Quantum Max Cut on a graph with 12 vertices and 20 edges, with weights

On 12 qubits, hᵢⱼ = (1 − SWAPᵢⱼ)/2 projects on a singlet. Bound the top eigenvalue λ of Σ w hᵢⱼ over the 20 edges:
w = 3 on 1–6, 2–4, 3–6, 4–5, 4–10, 6–7, 8–9, 11–12
w = 2 on 7–12, 9–10
w = 1 on 1–2, 1–5, 2–3, 3–4, 3–8, 5–6, 5–11, 7–8, 9–12, 10–11

Bounds are rounded outwards (lower ones down, upper ones up). Percentages come from the printed bounds, and the share of λ that the matching achieves is rounded down.

Any state's score bounds λ from below. A maximum cut, {1,3,4,7,9,11} | {2,5,6,8,10,12}, misses 3–4, 5–6, and scores 36/2 as a product state. Singlets on the matching 1–5, 2–3, 4–10, 6–7, 8–9, 11–12 leave 1/4 on the other edges, and score 14 + 24/4 = 20.

From above, a star of d edges has Σh ≤ (d+1)/2, so the positive parts of 2⟨h⟩ − 1 form a fractional matching. Its dual, yᵢ + yⱼ ≥ w with y = 3 on {6}, 2 on {4,8,12} and 1 on {2,5,9,10,11} (0 elsewhere), gives λ ≤ (38 + 14)/2 = 26.

Squares of Hermitian operators are nonnegative, and expand by h² = h and {hᵢⱼ, hᵢₖ} = (hᵢⱼ + hᵢₖ − hⱼₖ)/2. Images are under (1 2)(3 5)(4 6)(7 10)(8 11)(9 12).
  (2 − (h₁,₂ + h₁,₅ + h₁,₆))² = 4 − 2(h₁,₂ + h₁,₅ + h₁,₆) − 0.5(h₂,₅ + h₂,₆ + h₅,₆), weight 63, 2 images
  (2 − (h₁,₅ + h₄,₅ + h₅,₁₁))² = 4 − 2(h₁,₅ + h₄,₅ + h₅,₁₁) − 0.5(h₁,₄ + h₁,₁₁ + h₄,₁₁), weight 32, 2 images
  (10 − 4h₁,₆ − 5(h₃,₆ + h₆,₇) − h₅,₆)² = 100 − 42h₁,₆ − 50(h₃,₆ + h₆,₇) − 12h₅,₆ − 10(h₁,₃ + h₁,₇) − 2h₁,₅ − 2.5(h₃,₅ + h₅,₇) − 12.5h₃,₇, weight 16, 2 images
  (7 − 3(h₃,₈ + h₇,₈) − 4h₈,₉)² = 49 − 22.5(h₃,₈ + h₇,₈) − 28h₈,₉ − 4.5h₃,₇ − 6(h₃,₉ + h₇,₉), weight 10, 2 images
  (2 − (h₄,₁₀ + h₉,₁₀ + h₁₀,₁₁))² = 4 − 2(h₄,₁₀ + h₉,₁₀ + h₁₀,₁₁) − 0.5(h₄,₉ + h₄,₁₁ + h₉,₁₁), weight 32, 2 images
  (7 − 4h₇,₁₂ − h₉,₁₂ − 5h₁₁,₁₂)² = 49 − 28h₇,₁₂ − 8.5h₉,₁₂ − 32.5h₁₁,₁₂ − 2h₇,₉ − 10h₇,₁₁ − 2.5h₉,₁₁, weight 18, 2 images
  (3 − 2(h₁,₅ + h₁,₆ + h₅,₆))² = 9 − 6(h₁,₅ + h₁,₆ + h₅,₆), weight 11, 2 images
The weighted sum is ≥ 0, with constant 2×63×4 + 2×32×4 + 2×16×100 + 2×10×49 + 2×32×4 + 2×18×49 + 2×11×9 = 7158. Dropping non-edges, each coefficient of −h should reach 288w:
  1–2: 2×63×2 = 252, short by 36
  1–5, 2–3: 63×2 + 32×2 + 16×2 + 11×6 = 288
  1–6, 2–4: 63×2 + 16×42 + 11×6 = 864
  3–4, 5–6: 63×0.5 + 16×12 + 11×6 = 289.5
  3–6, 4–5: 32×2 + 16×50 = 864
  3–8, 5–11: 32×2 + 10×22.5 = 289
  4–10, 6–7: 16×50 + 32×2 = 864
  7–8, 10–11: 10×22.5 + 32×2 = 289
  7–12, 9–10: 32×2 + 18×28 = 568, short by 8 each
  8–9, 11–12: 10×28 + 18×32.5 = 865
  9–12: 2×18×8.5 = 306
Since h ≤ 1, λ ≤ (7158 + 52)/288 < 25.0348.

Diagonalization certifies 23.6809 ≤ λ ≤ 23.6810. Measured from the lower end, the stars are 9.8% off and these squares 5.7%. At level k of a hierarchy, a semidefinite program finds the best sum of squares of degree-k polynomials in Paulis or swaps:
  Pauli level 1 (36 moments): λ ≤ 35.0001, 48% off
  swap level 1 (801 moments, 0.3 s): λ ≤ 23.9180, 1.0% off
  Pauli level 2 (801 moments, 0.8 s): λ ≤ 23.7620, 0.34% off

Uncertified ⟨h⟩ at swap level 1 (in brackets, the top eigenstate), for one edge of each symmetry class: 0.67 (0.66) on 1–2, 0.63 (0.60) on 1–5, 0.62 (0.62) on 1–6, 0.13 (0.10) on 3–4, 0.70 (0.72) on 3–6, 0.56 (0.52) on 3–8, 0.64 (0.62) on 4–10, 0.57 (0.55) on 7–8, 0.65 (0.61) on 7–12, 0.78 (0.80) on 8–9, 0.46 (0.44) on 9–12.

Total spin 6 scores 0. For each lower total spin S, the top eigenvalue, and its bound from swap level 1 with ⟨hS²⟩ = S(S+1)⟨h⟩ imposed:
  S = 5, irrep [11,1], dimension 12 − 1 = 11: x/2 ≈ 6.956, where x⁴ − 30x³ + 299x² − 1136x + 1253 = 0; bound 7.016
  S = 4, irrep [10,2], dimension 66 − 12 = 54: 13.505; bound 13.677
  S = 3, irrep [9,3], dimension 220 − 66 = 154: 18.159; bound 18.728
  S = 2, irrep [8,4], dimension 495 − 220 = 275: 21.757; bound 21.976
  S = 1, irrep [7,5], dimension 792 − 495 = 297: 23.021; bound 23.381
  S = 0, irrep [6,6], dimension 924 − 792 = 132: 23.681; bound 23.914
Only S = 0 has a bound reaching λ.

By the printed squares alone, the matching achieves 20/25.0348 ≥ 79.8% of λ.